12 repelling beads joined by 11 springs into a tree

Classical beads a to l move in three dimensions. Each of the springs ab, bc, cd, ck, de, dj, ef, eg, eh, ei, kl has the energy r²/2, and each of the 66 pairs of beads adds 1/r, r being their distance. Springs can cross. Enclose the lowest energy E₀.

Bounds are rounded outwards (lower ones down, upper ones up), the best c down, and energies in other dimensions up. Unless stated otherwise, gaps come from the printed bounds, and shares of the gap are rounded so that they add up.

For any w > 0, 1/r ≥ m(w) − wr²/2 with m = (3/2)w^(1/3), and equality at w = 1/r³. Giving each pair a weight w leaves Σ m(w) plus a quadratic form in the positions, with the matrix Ω = L − L(w), where L is the springs' graph Laplacian and L(w) that of the weights. So Ω ⪰ 0 proves E₀ ≥ Σ m(w).

Equal weights. The degrees are 1, 2, 3, 3, 5, 1, 1, 1, 1, 1, 2, 1, and det(λ − L) = λ(λ − 1)³(λ − 3)(λ² − 3λ + 1)(λ⁵ − 13λ⁴ + 54λ³ − 79λ² + 37λ − 4). Its lowest nonzero root, 0.1531, must cover the eigenvalue 12w of L(w), so w = 0.01275 (rounded down) and E₀ ≥ 23.12.

Paths. There are 11, 18, 16, 13, 8 pairs at graph distances D = 1, 2, 3, 4, 5. Try w = c/D³. By Cauchy–Schwarz a pair's r² is at most D times the sum of r² along a shortest path, so it loads each spring there by c/D², shared equally among such paths. The loads, divided by c, are
de: 1 + 6/4 + 10/9 + 10/16 + 8/25 = 4.5561
cd: 1 + 4/4 + 10/9 + 12/16 + 8/25 = 4.1811
bc ck: 1 + 3/4 + 5/9 + 7/16 + 4/25 = 2.9031
ef eg eh ei: 1 + 4/4 + 2/9 + 2/16 + 2/25 = 2.4272
dj: 1 + 2/4 + 6/9 + 2/16 = 2.2917
ab kl: 1 + 1/4 + 2/9 + 3/16 + 4/25 = 1.8197
Loads up to 1 keep Ω ⪰ 0, so c ≈ 0.2195. The unrounded c gives m ≈ 0.9048, 0.4524, 0.3016, 0.2262, 0.1810 and E₀ ≥ 27.31. Testing Ω directly allows c = 0.3204, for 30.98.

Free weights. E is convex in the Gram matrix of the beads, so its minimum in 11 dimensions is easy to find, and its unrounded distances give the best w, here rounded down.
pairs | D | r | w | m | r in 3D
ab kl | 1 | 1.191 | 0.592 | 1.2595 | 1.19
bc ck | 1 | 1.466 | 0.317 | 1.0228 | 1.47
cd | 1 | 1.830 | 0.163 | 0.8194 | 1.83
de | 1 | 1.970 | 0.13 | 0.7599 | 1.98
dj | 1 | 1.219 | 0.551 | 1.2297 | 1.21
ef eg eh ei | 1 | 1.355 | 0.401 | 1.1061 | 1.35–1.38
ac cl | 2 | 2.656 | 0.0533 | 0.5645 | 2.66
bd dk | 2 | 2.999 | 0.037 | 0.4998 | 3.01
bk | 2 | 2.224 | 0.0908 | 0.6742 | 2.22
ce | 2 | 3.709 | 0.0195 | 0.4037 | 3.73
cj | 2 | 2.343 | 0.0777 | 0.6401 | 2.32
df dg dh di | 2 | 2.825 | 0.0443 | 0.5308 | 2.70–2.99
ej | 2 | 2.598 | 0.057 | 0.5773 | 2.61
fg fh fi gh gi hi | 2 | 2.005 | 0.124 | 0.7480 | 1.76–2.58
ad dl | 3 | 4.107 | 0.0144 | 0.3649 | 4.11
ak bl | 3 | 3.200 | 0.0305 | 0.4687 | 3.19
be ek | 3 | 4.780 | 0.00915 | 0.3137 | 4.80
bj jk | 3 | 3.379 | 0.0259 | 0.4438 | 3.36
cf cg ch ci | 3 | 4.446 | 0.0113 | 0.3366 | 4.31–4.82
fj gj hj ij | 3 | 3.352 | 0.0265 | 0.4472 | 3.13–3.85
ae el | 4 | 5.802 | 0.00511 | 0.2584 | 5.83
aj jl | 4 | 4.416 | 0.0116 | 0.3396 | 4.40
al | 4 | 3.968 | 0.016 | 0.3780 | 3.95
bf bg bh bi fk gk hk ik | 4 | 5.465 | 0.00612 | 0.2744 | 5.05–5.89
af ag ah ai fl gl hl il | 5 | 6.446 | 0.00373 | 0.2326 | 5.90–6.89
Ω has the diagonal 0.262, 0.873, 1.954, 1.876, 3.161, 0.125, 0.125, 0.125, 0.125, 0.133, 0.873, 0.262, and exact elimination finds only the positive pivots 0.262, 0.238, 0.432, 0.757, 2.35, 0.001, 0.001, 0.0009, 0.0008, 0.0009, 0.003. So E₀ ≥ 34.78. Weights of 14 digits (0.02 s) give 34.79, and with the best of 150 descents in 3D,
34.79 ≤ E₀ ≤ 34.95.

Relative to the upper bound, the gap is 34% with equal weights, 22% with paths, 11% with the best c and 0.46% with free weights. The relaxed optimum spans 6 dimensions (numerically), with Σx² = 70.7, 10.3, 3.09, 2.01, 2.01, 2.01 along its principal axes. The trial has Σx² = 71.8, 13.6, 5.45. Of the gap, from unrounded values, 0.1% is the quadratic form Ω, and the tangents lose 99.9%, led by the rows of fg (76.5%), fj (8.4%) and bf (4.6%). The best energies found in 1D (42.23) and in 2D (35.41) obey the same bound.